Slowest relaxation of a stirred mixture of 4 species

N particles react by
2A ⇌ A + B, k = 3 forward, 1 back
2A ⇌ 2B, k = 18 forward, 2 back
A + B ⇌ 2B, k = 3 forward, 1 back
A + C ⇌ B + C, k = 6 forward, 2 back
A + D ⇌ B + D, k = 3 forward, 1 back
A + D ⇌ 2C, k = 1 forward, 2 back
B + D ⇌ 2C, k = 1 forward, 6 back
at rates k·nn′/N, or k·n(n − 1)/N for like reactants. Bound the master equation's least nonzero decay rate Δ, over all compositions, as N → ∞.

All bounds are rounded outwards (lower ones down, upper ones up).

Write dp/dt = −Hp/N. Detailed balance holds at A:B:C:D = 1:3:1:2, so H is similar to a sum of positive terms hᵢⱼ, one for each pair of particles. It conserves n(C) + 2n(D). Two particles: H = [[42,−1,−4], [−6,4,−2], [−36,−3,6]] on AA,AB,BB; H = [[6,−2], [−6,2]] on AC,BC; H = [[4,−1,−4], [−3,2,−12], [−1,−1,16]] on AD,BD,CC; and H = 0 on any other pair. So a pair term has norm at most 45.698.

Upper bounds. The fractions obey a′ = −39a² − 2ab − 6ac − 4ad + 5b² + 2bc + bd + 2c², b′ = 39a² + 2ab + 6ac + 3ad − 5b² − 2bc − 2bd + 6c², c′ = 2ad + 2bd − 16c², d′ = −ad − bd + 8c². Near an equilibrium, linear observables are eigenfunctions up to an error of order 1/√N, so each nonzero eigenvalue x of the linearized dynamics is at least Δ. Among the species present, its matrix is minus the Jacobian. For absent species it is instead minus the rate matrix of one such particle in that background, which counts as lost when a reaction leaves two of them. A search for equilibria with low x gave these examples. By composition A:B:C:D,
0:0:0:1 has [[4,−1,0,0], [−3,2,0,0], [0,0,0,0], [0,0,0,0]], x²(x − 1)(x − 5) = 0, so Δ ≤ 1.
1:3:0:0 has [[21,−7,0,0], [−21,7,0,0], [0,0,0,0], [0,0,0,1]], x²(x − 1)(x − 28) = 0, so Δ ≤ 1.
18:54:3:1 has [[1534,−511,−12,18], [−1533,512,−36,54], [−2,−2,96,−144], [1,1,−48,72]]/76, x²(76x − 169)(76x − 2045) = 0, so Δ ≤ 169/76.
1:3:1:2 has [[98,−32,−4,1], [−96,34,−12,3], [−4,−4,32,−8], [2,2,−16,4]]/7, x²(7x − 38)(7x − 130) = 0, so Δ ≤ 38/7.
1:3:2:8 has [[128,−40,−8,1], [−120,48,−24,3], [−16,−16,64,−8], [8,8,−32,4]]/14, x²(7x − 38)(x − 12) = 0, so Δ ≤ 38/7.

Lower bounds. H² sums products of pair terms that coincide (≥ 0), share one particle (T) or are disjoint (R ≥ 0). If T + tR ≥ κH for n particles and some fixed t, averaging over the n-subsets of N particles gives T + tR(n − 3)/(N − 3) ≥ κH(N − 2)/(n − 2). For large N the left side is at most H², so Δ ≥ κ/(n − 2). For n = 3, κ is the least generalized eigenvalue away from the zero mode. On the classes of connected states on which H acts:
AAA,AAB,ABB,BBB: H = [[126,−2,−4,0], [−18,50,−4,−12], [−108,−12,14,−6], [0,−36,−6,18]], T = [[10602,−236,−362,48], [−2124,1046,−48,−222], [−9774,−144,470,−60], [1296,−666,−60,234]], 5κ³ − 574κ² + 13784κ − 84096 = 0, κ = 9.660
AAC,ABC,BBC: H = [[54,−3,−4], [−18,12,−6], [−36,−9,10]], T = [[1104,−112,−48], [−672,160,−32], [−432,−48,80]], 33κ² − 992κ + 5632 = 0, κ = 7.598
AAD,ABD,ACC,BBD,BCC: H = [[50,−2,−4,−4,0], [−12,10,−12,−4,−4], [−2,−1,28,0,−4], [−36,−6,0,10,−12], [0,−1,−12,−2,20]], T = [[716,−56,−220,−42,72], [−336,94,−156,−24,44], [−110,−13,484,20,−156], [−378,−36,360,68,−132], [108,11,−468,−22,172]], (κ − 1)(755κ³ − 31389κ² + 386641κ − 1299879) = 0, κ = 1
ACD,BCD,CCC: H = [[10,−3,−12], [−9,4,−36], [−1,−1,48]], T = [[68,−12,−384], [−36,44,−1152], [−32,−32,1536]], (13κ − 80)(κ − 32) = 0, κ = 80/13
ADD,BDD,CCD: H = [[8,−2,−4], [−6,4,−12], [−2,−2,16]], T = [[38,−12,−4], [−36,14,−12], [−2,−2,16]], (κ − 1)(κ − 5) = 0, κ = 1
So Δ ≥ 1.

Lower bounds on Δ as n grows. Knabe's version uses only the n-particle gap ε and the pair term's norm, and the other columns are κ/(n − 2):
n | largest matrix | gap ε of H ≥ | Knabe (ε − 45.698)/(n − 2) | t = 0 | t = 1 | t = 100 | seconds
3 | 5 | 10 | none | 1 | 1 | 1 | 0.05
4 | 7 | 15 | none | 1 | 1 | 1 | 0.08
5 | 9 | 20 | none | 1 | 1 | 1 | 0.09
7 | 15 | 22 | none | 1 | 1 | 1 | 0.1
10 | 26 | 25 | none | 1 | 1 | 1 | 0.3
15 | 51 | 30 | none | 1 | 1 | 1 | 0.8
25 | 126 | 40 | none | 1 | 1 | 1 | 14

So Δ = 1 exactly. A worst state (uncertified) at n = 25, t = 100 has mean composition 24:71:3:2%, against 25:75:0:0% for the nearest tied best equilibrium above.